29 spin-polarized electrons in a three-dimensional parabolic dot

N = 29 spin-polarized electrons have H = Σ½(pᵢ² + rᵢ²) + ΣV(rᵢⱼ) on ℝ³, in oscillator units, with V = 0.25/r for each of 406 pair distances r. This is Hooke's atom with ω = 16 in atomic units. E is the ground-state energy.

Bounds are rounded outwards (lower ones down, upper ones up). Gaps come from the printed numbers.

Filling shells gives 1 × 1.5 + 3 × 2.5 + 6 × 3.5 + 10 × 4.5 + 9 × 5.5 = 124.5 for V = 0, of which 123 is internal. Keeping fractions x of the internal kinetic energy and y of the trap leaves 123√(xy).

Tangent: convexity in r² gives 1/r ≥ 3/(2 × 3.15) − r²/(2 × 3.15³). Over 406 pairs that uses 29 × 0.25/3.15³ = 0.23196 of the trap, so E ≥ 1.5 + 123√0.76804 + 152.25/3.15, at least 157.62.

Pairs: give them 0.02 of the kinetic energy and 0.25 of the trap, as 0.04p²/29 + 0.25r²/58 + 0.25/r each. Its levels are certified to be at least 0.1266 in odd states. So E ≥ 1.5 + 123√(0.98 × 0.75) + 406 × 0.1266 ≥ 158.35. Giving them everything, as Hall and Post do, yields 120.05.

Onsager: centre a countercharge 29 on the centre of mass, ρ = 0, filling a ball of radius 3.05. Its potential is at least 43.5(1 − ρ²/27.9075)/3.05, and its self-energy is 504.6/3.05. Spreading each electron in a ball of radius 3.05/∛29 costs at most 0.9∛29/3.05. As field energy is positive, ΣV + 0.25553 × ½Σρᵢ² ≥ 0.25 × (248.164 − 26.291) up to rounding, so E ≥ 1.5 + 123√0.74447 + 55.468, at least 163.09.

From above, average the C(15, 9) determinants of least quanta at internal frequency Ω. By relative quanta q, with 1/r in units of √(Ω/2π):
q | pairs | ⟨1/r⟩ | product
1 | 1149/8 | 4/3 | 191.500
3 | 2545/16 | 1 | 159.063
5 | 339/4 | 5/6 | 70.625
7 | 297/16 | 35/48 | 13.535
The sum is 434.723, so the energy is 1.5 + 61.5(Ω + 1/Ω) + 43.357√Ω, and Ω = 0.85 gives E ≤ 166.11.

Relative to the shift 166.11 − 124.5, the gaps are 20% for the tangent, 19% for pairs and 7.3% for Onsager, so 163.09 ≤ E ≤ 166.11.

For other N:
N | free | tangent point | tangent bound | radius | Onsager | Ω | upper
14 | 48 | 2.8 | 56.31 | 2.7 | 57.18 | 0.9 | 58.31
28 | 119 | 3.15 | 150.00 | 3 | 155.05 | 0.85 | 157.93
30 | 130 | 3.2 | 165.31 | 3.05 | 171.23 | 0.85 | 174.37
58 | 309 | 3.6 | 428.97 | 3.45 | 453.56 | 0.79 | 460.99